Local energies for the spin-1/2 XXZ model on a graph of five sites and five bonds

The bonds ⟨ij⟩ are 1–2, 2–3, 2–4, 2–5, 4–5. H = Σ J [Δ SᵢᶻSⱼᶻ − SᵢˣSⱼˣ − SᵢʸSⱼʸ], in the sector whose total Sᶻ is N below its maximum. Enclose the lowest eigenvalue E₀ for
  (a) N = 2; J = 4; Δ = 1/2
  (b) N = 2; J = 4; Δ = 4
  (c) N = 2; J = 8 on 1–2, 2–3 and 4 elsewhere; Δ = 2

Bounds are rounded outwards (lower ones down, upper ones up). Percentages come from the rounded numbers as printed.

(a) No off-diagonal element is positive, so by Perron–Frobenius some ground state is nonnegative and has every symmetry. Up to the site permutations (1 3) and (4 5), the amplitudes (with their weights) are ψ₁ on ↓↓↑↑↑ (2), ψ₂ on ↓↑↓↑↑ (1), ψ₃ on ↓↑↑↓↑ (4), ψ₄ on ↑↓↑↓↑ (2), ψ₅ on ↑↑↑↓↓ (1). The weight w counts the configurations that share an amplitude. H is symmetric for the squared norm Σ wψ², and ⟨H⟩ = Σ wψ(Hψ)/Σ wψ². On the amplitudes, H acts as
  (Hψ)₁ = −(1/2)ψ₁ − 2ψ₂ − 4ψ₃
  (Hψ)₂ = −4ψ₁ + (1/2)ψ₂
  (Hψ)₃ = −2ψ₁ − (5/2)ψ₃ − 2ψ₄
  (Hψ)₄ = −4ψ₃ − (7/2)ψ₄ − 2ψ₅
  (Hψ)₅ = −4ψ₄ + (1/2)ψ₅
The row sums are −13/2, −7/2, −13/2, −19/2, −7/2, so E₀ ≥ −19/2 (Gershgorin).

For any positive ψ, the lowest level is a weighted average of the entry-by-entry ratios Hψ/ψ, as the overlap of ψ with that nonnegative ground state shows. So the least ratio is a lower bound (Barta), while ⟨H⟩ is an upper bound. ψ = (2, 1, 2, 3, 2) gives Hψ = (−11, −15/2, −15, −45/2, −11), with ratios −5.5, −7.5, −7.5, −7.5, −5.5. The least gives E₀ ≥ −15/2 = −7.5, and ⟨H⟩ = (−44 − 15/2 − 120 − 135 − 22)/(8 + 1 + 16 + 18 + 4) = −657/94 ≤ −6.9893.

ψ = (9, 5, 12, 19, 10) gives Hψ = (−125/2, −67/2, −86, −269/2, −71), with ratios of about −6.94, −6.7, −7.17, −7.08, −7.1. The least gives E₀ ≥ −43/6 ≥ −7.1667, and ⟨H⟩ = (−1125 − 335/2 − 4128 − 5111 − 710)/(162 + 25 + 576 + 722 + 100) ≤ −7.0924.

ψ = (34, 18, 47, 74, 39) gives Hψ = (−241, −127, −667/2, −525, −553/2), with ratios of about −7.09, −7.06, −7.10, −7.09, −7.09. The least gives E₀ ≥ −667/94 ≥ −7.0958, and ⟨H⟩ = (−16388 − 2286 − 62698 − 77700 − 21567/2)/(2312 + 324 + 8836 + 10952 + 1521) ≤ −7.0935.

Hence −7.0958 ≤ E₀ ≤ −7.0935, a gap of 0.041% of the trial energy's depth below the best unsymmetrized configuration (at −3/2). Numerically (uncertified) E₀ ≈ −7.09357, so the lower bound has 97% of the slack.

(b) Now
  (Hψ)₁ = −4ψ₁ − 2ψ₂ − 4ψ₃
  (Hψ)₂ = −4ψ₁ + 4ψ₂
  (Hψ)₃ = −2ψ₁ − 6ψ₃ − 2ψ₄
  (Hψ)₄ = −4ψ₃ − 14ψ₄ − 2ψ₅
  (Hψ)₅ = −4ψ₄ + 4ψ₅
The row sums are −10, 0, −10, −20, 0, so E₀ ≥ −20.

ψ = (1, 1, 1, 3, 1) gives Hψ = (−10, 0, −14, −48, −8), with ratios −10, 0, −14, −16, −8. The least gives E₀ ≥ −16, and ⟨H⟩ = (−20 − 56 − 288 − 8)/(2 + 1 + 4 + 18 + 1) = −186/13 ≤ −14.3076.

ψ = (2, 1, 5, 19, 4) gives Hψ = (−30, −4, −72, −294, −60), with ratios of about −15, −4, −14.4, −15.47, −15. The least gives E₀ ≥ −294/19 ≥ −15.4737, and ⟨H⟩ = (−120 − 4 − 1440 − 11172 − 240)/(8 + 1 + 100 + 722 + 16) ≤ −15.3199.

ψ = (7, 2, 18, 77, 16) gives Hψ = (−104, −20, −276, −1182, −244), with ratios of about −14.86, −10, −15.33, −15.35, −15.25. The least gives E₀ ≥ −1182/77 ≥ −15.3507, and ⟨H⟩ = (−1456 − 40 − 19872 − 182028 − 3904)/(98 + 4 + 1296 + 11858 + 256) ≤ −15.3419.

Hence −15.3507 ≤ E₀ ≤ −15.3419, a gap of 0.26% of the trial energy's depth below the best unsymmetrized configuration (at −12). Numerically E₀ ≈ −15.34267, so the lower bound has 91% of the slack.

(c) Now
  (Hψ)₁ = −2ψ₁ − 4ψ₂ − 4ψ₃
  (Hψ)₂ = −8ψ₁ − 2ψ₂
  (Hψ)₃ = −2ψ₁ − 4ψ₃ − 4ψ₄
  (Hψ)₄ = −8ψ₃ − 12ψ₄ − 2ψ₅
  (Hψ)₅ = −4ψ₄ + 6ψ₅
The row sums are −10, −10, −10, −22, 2, so E₀ ≥ −22.

ψ = (1, 1, 2, 5, 1) gives Hψ = (−14, −10, −30, −78, −14), with ratios −14, −10, −15, −15.6, −14. The least gives E₀ ≥ −78/5 = −15.6, and ⟨H⟩ = (−28 − 10 − 240 − 780 − 14)/(2 + 1 + 16 + 50 + 1) = −536/35 ≤ −15.3142.

ψ = (12, 8, 32, 85, 16) gives Hψ = (−184, −112, −492, −1308, −244), with ratios of about −15.33, −14, −15.375, −15.39, −15.25. The least gives E₀ ≥ −1308/85 ≥ −15.3883, and ⟨H⟩ = (−4416 − 896 − 62976 − 222360 − 3904)/(288 + 64 + 4096 + 14450 + 256) ≤ −15.3780.

Hence −15.3883 ≤ E₀ ≤ −15.3780, a gap of 0.19% of the trial energy's depth below the best unsymmetrized configuration (at −10). Numerically E₀ ≈ −15.3787, so the lower bound has 93% of the slack.